Casimir bounds for a Heisenberg magnet on a graph of six sites and eight bonds

Site i has spin sᵢ and spin vector Sᵢ (ħ = 1). Enclose the lowest eigenvalue E₀ of
  (a) H = S₁·S₂ + S₁·S₃ + S₂·S₃ + S₂·S₄ + S₃·S₅ + S₄·S₅ + S₄·S₆ + S₅·S₆, with spin 1 on sites 1 and 6; 1/2 on sites 2, 3, 4 and 5
  (b) H = S₁·S₂ + S₁·S₃ + 3S₂·S₃ + S₂·S₄ + S₃·S₅ + 3S₄·S₅ + S₄·S₆ + S₅·S₆, with all spins 1/2
  (c) H = S₁·S₂ + S₁·S₃ + S₂·S₃ + S₂·S₄ + S₃·S₅ + S₄·S₅ + S₄·S₆ + S₅·S₆, with all spins 1/2

Bounds are rounded outwards (lower ones down, upper ones up). Percentages come from the rounded numbers as printed.

(a) Giving each term its own lowest eigenvalue, E₀ ≥ −7. Larger blocks can do better, and the addition of angular momenta solves some of them.

If the spins of two groups of sites add up to p ≥ q, the scalar product of their spin vectors is at least −q(p + 1). Allowing stars (a site with some of its neighbours), write H as the sum of the left sides in
  (1/2)S₁·(S₂ + S₃) ≥ −(1/2)·1·2 = −1
  (1/2)S₂·(S₁ + S₃ + S₄) ≥ −(1/2)·(1/2)·3 = −3/4
  (1/2)S₃·(S₁ + S₂ + S₅) ≥ −3/4
  (1/2)S₄·(S₂ + S₅ + S₆) ≥ −3/4
  (1/2)S₅·(S₃ + S₄ + S₆) ≥ −3/4
  (1/2)S₆·(S₄ + S₅) ≥ −1
The shared terms add up: 1/2 + 1/2 = 1 for S₁·S₂, S₁·S₃, S₂·S₃, S₂·S₄, S₃·S₅, S₄·S₅, S₄·S₆, S₅·S₆. So E₀ ≥ −5.

Over all pairs of a group with total spin S, Σ Sᵢ·Sⱼ = [S(S+1) − Σ sᵢ(sᵢ+1)]/2. Allowing fully connected groups, write H as the sum of the left sides in
  S₂·(S₁ + S₃ + S₄) ≥ −(1/2)·3 = −3/2
  S₃·(S₁ + S₅) ≥ −(1/2)·(5/2) = −5/4
  S₄·S₅ + S₄·S₆ + S₅·S₆ ≥ (0 − 2·(3/4) − 2)/2 = −7/4
So E₀ ≥ −9/2 = −4.5. Allowing bipartite blocks (two groups with every bond between them) gains nothing.

For an upper bound, take the state with
  S₂ + S₃ (spin 1) and S₁ coupled to spin 0, with scalar product −2
  S₄ + S₅ (spin 1) and S₆ coupled to spin 0, with scalar product −2
In a group of sites at its largest spin p, Sᵢ acts as sᵢ/p times the group's spin, and an inner bond gives sᵢsⱼ. A bond between separate factors of the state gives ⟨Sᵢᶻ⟩⟨Sⱼᶻ⟩. This gives ⟨H⟩ = −1 − 1 + 1/4 + 1/4 − 1 − 1 = −7/2 = −3.5.

Hence −4.5 ≤ E₀ ≤ −3.5, a gap of 29% of the trial energy's depth below the spectrum's mean (at 0). Numerically (uncertified) E₀ ≈ −3.7637, so the lower bound has 74% of the slack.

(b) Term by term, E₀ ≥ −9.

Allowing stars, write H as the sum of the left sides in
  S₂·S₃ ≥ −(1/2)·(3/2) = −3/4
  S₄·S₅ ≥ −3/4
  S₂·(S₁ + S₃) ≥ −(1/2)·2 = −1
  S₃·(S₁ + S₂) ≥ −1
  S₄·(S₂ + S₅ + S₆) ≥ −5/4
  S₅·(S₃ + S₄ + S₆) ≥ −5/4
Here 1 + 1 + 1 = 3 for S₂·S₃, S₄·S₅. So E₀ ≥ −6.

Allowing fully connected groups, write H as the sum of the left sides in
  2S₂·S₃ ≥ −2·(1/2)·(3/2) = −3/2
  S₄·(S₂ + S₅) ≥ −1
  S₅·(S₃ + S₄) ≥ −1
  S₁·S₂ + S₁·S₃ + S₂·S₃ ≥ (3/4 − 3·(3/4))/2 = −3/4
  S₄·S₅ + S₄·S₆ + S₅·S₆ ≥ −3/4
Here 2 + 1 = 3 for S₂·S₃; 1 + 1 + 1 = 3 for S₄·S₅. So E₀ ≥ −5. Allowing bipartite blocks gains nothing.

For an upper bound, take 4a + b, where a = (1,6)(2,3)(4,5), b = (1,6)(2,4)(3,5) are products of singlets (↑↓ − ↓↑)/√2. Between two of them, Sᵢ·Sⱼ is −3/4 or 3/4 times the overlap if their bonds link i to j in an odd or even number of steps, and otherwise 0. So
  ⟨a|H|a⟩ = (3/4)(−3 − 3) = −9/2
  ⟨a|b⟩ = 1/2, ⟨a|H|b⟩ = (3/8)(−3 − 1 − 1 − 3) = −3
  ⟨b|H|b⟩ = (3/4)(−1 − 1) = −3/2
and ⟨H⟩ = [16·(−9/2) + 8·(−3) − 3/2]/[16 + 8·(1/2) + 1] = −65/14 ≤ −4.6428.

Hence −5 ≤ E₀ ≤ −4.6428, a gap of 7.7% of the trial energy's depth below the spectrum's mean (at 0). Numerically E₀ ≈ −4.6586, so the lower bound has 96% of the slack.

(c) Term by term, E₀ ≥ −6.

Allowing stars, write H as the sum of the left sides in
  (1/2)S₁·(S₂ + S₃) ≥ −(1/2)·(1/2)·2 = −1/2
  (1/2)S₂·(S₁ + S₃ + S₄) ≥ −(1/2)·(1/2)·(5/2) = −5/8
  (1/2)S₃·(S₁ + S₂ + S₅) ≥ −5/8
  (1/2)S₄·(S₂ + S₅ + S₆) ≥ −5/8
  (1/2)S₅·(S₃ + S₄ + S₆) ≥ −5/8
  (1/2)S₆·(S₄ + S₅) ≥ −1/2
Here 1/2 + 1/2 = 1 for S₁·S₂, S₁·S₃, S₂·S₃, S₂·S₄, S₃·S₅, S₄·S₅, S₄·S₆, S₅·S₆. So E₀ ≥ −7/2 = −3.5.

Allowing fully connected groups, write H as the sum of the left sides in
  S₄·(S₂ + S₅ + S₆) ≥ −5/4
  S₅·(S₃ + S₆) ≥ −1
  S₁·S₂ + S₁·S₃ + S₂·S₃ ≥ −3/4
So E₀ ≥ −3. Allowing bipartite blocks gains nothing.

For an upper bound, take 2a + 2b − c, where a = (1,2)(3,5)(4,6), b = (1,3)(2,4)(5,6), c = (1,6)(2,4)(3,5). So
  ⟨a|H|a⟩ = (3/4)(−1 − 1 − 1) = −9/4
  ⟨a|b⟩ = 1/4, ⟨a|H|b⟩ = (3/16)(−1 − 1 + 1 − 1 − 1 + 1 − 1 − 1) = −3/4
  ⟨a|c⟩ = −1/2, ⟨a|H|c⟩ = (−3/8)(−1 − 1 − 1 − 1) = 3/2
  ⟨b|H|b⟩ = (3/4)(−1 − 1 − 1) = −9/4
  ⟨b|c⟩ = −1/2, ⟨b|H|c⟩ = (−3/8)(−1 − 1 − 1 − 1) = 3/2
  ⟨c|H|c⟩ = (3/4)(−1 − 1) = −3/2
and ⟨H⟩ = [4·(−9/4) + 8·(−3/4) − 4·(3/2) + 4·(−9/4) − 4·(3/2) − 3/2]/[4 + 8·(1/4) − 4·(−1/2) + 4 − 4·(−1/2) + 1] = −5/2 = −2.5.

Hence −3 ≤ E₀ ≤ −2.5, a gap of 20% of the trial energy's depth below the spectrum's mean (at 0). Numerically E₀ ≈ −2.5321, so the lower bound has 94% of the slack.